Is there a bond in the 11lφ state of BH⁵⁺?

An electron in ℝ³ has H = −½Δ − 5/r_A − 1/r_B in atomic units, with A and B fixed R apart. In ξ = (r_A+r_B)/R and η = (r_B−r_A)/R, the level that becomes 11l in the united atom, 11lφ, has axial angular momentum m = 3, 2 nodes in ξ and 5 nodes in η. With its energy E(R), does W = E + 5/R have a well, or dip under its limit at infinite R?

Bounds are rounded outwards (lower ones down, upper ones up), with distances after "good to" rounded up. The percentage and the limit on t come from the printed numbers, and are rounded down.

The levels 6fφ, 7gφ, … differ only in η nodes and never cross. At large R the first 5 go to A's n = 6 to 10, so 11lφ ends at −25/242 on A, with n = 11 and parabolic numbers n₁ = 2, n₂ = 5. There W ≈ −0.1033 + 4/R − 99/(10R²) + 3993/(25R³) (uncertified), which repels at long range through the charges 1 and 4 of the fragments.

With E = −2p²/R², 2r_Ar_B(H−E) is the sum of X = −∂(ξ²−1)∂ + 9/(ξ²−1) + p²(ξ²−1) − 6Rξ on ξ > 1 and Y = −∂(1−η²)∂ + 9/(1−η²) + p²(1−η²) − 4Rη on |η| < 1. X's third eigenvalue α and Y's sixth β grow with p and cancel at the level, so 11lφ lies above a trial energy exactly when α + β > 0 there. On Laguerre and Legendre series, X and Y are diagonal plus a sum of squares. Dropping the squares beyond a cut gives exact floors under α and β, and zeroing the coefficients beyond it gives ceilings. At R = 150, cuts at N Laguerre and L Legendre terms give:
N | L | W ≥ | W ≤ | above −25/242?
4 | 21 | −0.1830 | −0.0566 | undecided
4 | 24 | −0.1380 | −0.0658 | undecided
4 | 27 | −0.1068 | −0.0724 | undecided
4 | 30 | −0.0825 | −0.0758 | yes
4 | 33 | −0.0782 | −0.0768 | yes
5 | 36 | −0.0771 | −0.0770 | yes

By the virial theorem the product RE falls as R grows, with slope −⟨−½Δ⟩. So a floor under E at R keeps W ≥ −25/242 inwards as far as (RE + 5)/(−25/242). From R = 150:
E(150) ≥ −0.111, so RW ≥ 150×(−0.111) + 5 = −11.65, good to 113.
E(113) ≥ −0.113, so RW ≥ 113×(−0.113) + 5 = −7.769, good to 76.
E(76) ≥ −0.118, so RW ≥ 76×(−0.118) + 5 = −3.968, good to 39.
E(39) ≥ −0.132, so RW ≥ 39×(−0.132) + 5 = −0.148, good to 2.
E(2) ≥ −0.149, so RW ≥ 2×(−0.149) + 5 = 4.702, which isn't negative.
These 5 steps (90 ms) prove W ≥ −25/242 for all R ≤ 150. They exclude neither a well above −25/242 nor one beyond 150. The 4/R alone would allow steps of 4/(25/242) ≈ 38.7; the first is 37, and the shortest but the last 37.

At R = 150, E ≤ −0.11035 lies at least 0.00704 under −25/242, which is at least 21.1% of the repulsion 5/150. Multiplying both charges by t and dividing R by t multiplies E by t² and the repulsion by t³, so 11lφ would dip under its limit for t < 0.211.